How low can the lattice energy of rigid-ion K₂Te be, over all crystal structures?

Ions are modelled as classical hard spheres with central point charges: K⁺ of radius 1.4 Å and Te²⁻ of radius 2.2 Å. Two ions that don't overlap have the energy Z_i Z_j/r, with r in Å, so the unit is e²/(4πε₀ Å), about 14.4 eV. The radii only define a model, which needn't reproduce a real compound. Bound E₀, the infimum of the Ewald energy per formula unit over all periodic arrangements with the composition K₂Te, at any density and with any cell.

Bounds are rounded outwards (lower ones down, upper ones up). Gaps and the bounds on M come from the printed energy bounds.

Onsager spreads each charge over its ion's surface. By Newton's theorem no pair energy changes, and the total with the self-energies Z²/(2R) is a nonnegative field energy. So E₀ ≥ −(2/1.4 + 4/2.2)/2 ≈ −(1.4286 + 1.8182)/2 ≥ −1.624. Shells of like sign may overlap, since that only lowers their repulsion. So the cations' shells can grow by δ if the anions' shrink by δ. The best δ solves 2/(1.4 + δ)² = 4/(2.2 − δ)², and δ = 0.09 gives E₀ ≥ −(2/1.49 + 4/2.11)/2 ≈ −(1.34228 + 1.89573)/2 ≥ −1.620.

The contact distances are K–K 2.8, K–Te 3.6, Te–Te 4.4, and the radius ratio is 0.64. Each structure type (or its antitype) below has its free parameters tuned within a range and is shrunk until ions touch. Only the lowest six of seven types, and their nearest shells, are listed.
type | Te around K | touching, to 0.5% | volume (Å³) | E, at most
fluorite | 4 at 3.60, 12 at 6.89 | K–Te | 144 | −1.3996
AlB₂ (c/a = 0.89) | 6 at 3.60, 6 at 6.11 | K–Te, Te–Te | 92.8 | −1.3779
rutile (c/a = 0.71) | 3 at 3.60–3.61, 2 at 6.13 | K–Te | 191 | −1.3363
anatase (c/a = 2.76) | 3 at 3.60–3.61, 4 at 7.58 | K–Te | 221 | −1.3329
CdI₂ (c/a = 1.22) | 3 at 3.60, 3 at 6.72 | K–Te | 209 | −1.3192
ideal cristobalite | 2 at 3.60, 6 at 9.06 | K–Te | 575 | −1.2370
The first is Fm-3m with a = 8.314, Te at (0, 0, 0), K at (1/4, 1/4, 1/4).
The fluorite type lies 0.2204 above the better smearing bound. No shells overlap in it, so all of that is field energy.

More generally, replace each pair energy by a smooth h_ij(r) that is no larger beyond contact. If the matrix of Fourier transforms ĥ_ij(k) is positive semidefinite, the sum of h over all pairs and self-pairs is a sum of squares over k, so E₀ ≥ −[2h_KK(0) + h_TeTe(0)]/2. A semidefinite program takes h_ij as a Gaussian-smoothed pair energy plus a polynomial in r² times a Gaussian, and interval arithmetic verifies it. Its dual is the relaxed optimum, a set of neighbour shells (uncertified, and counted only above 0.02 neighbours) that no crystal need have. Gaps are relative to the best lattice energy found.
method | Te touching K | h_KK(0), h_TeTe(0) | lower bound | gap | seconds (per Gaussian width)
ionic radii | – | 0.7143, 1.8182 | −1.624 | 16% | –
shifted radii | – | 0.67114, 1.89573 | −1.620 | 16% | –
degree 3 | 5.89 | 0.57152, 1.82301 | −1.4831 | 6.0% | 0.7
degree 7 | 5.39 | 0.5861, 1.7315 | −1.4519 | 3.7% | 0.9
degree 15 | 5.35 | 0.5861, 1.7259 | −1.4491 | 3.5% | 1.3
degree 23 | 5.34 | 0.586, 1.726 | −1.4490 | 3.5% | 2.7
So −1.4490 ≤ E₀ ≤ −1.3996.

nearest shells | relaxed optimum | fluorite type
K around K | 9.06 at 3.97, 18.6 at 6.21 | 6 at 4.16, 12 at 5.88
Te around K | 5.34 at 3.60, 13.9 at 6.77 | 4 at 3.60, 12 at 6.89
Te around Te | 12.1 at 5.34, 6.48 at 7.50 | 12 at 5.88, 6 at 8.31
Without the hard cores between like charges, the gap grows by less than a hundredth of itself.

Write E = −2M/3.6, so that M is the Madelung constant at the contact distance. The fluorite type has M ≥ 2.5192, and no arrangement of these ions has M > 2.6082.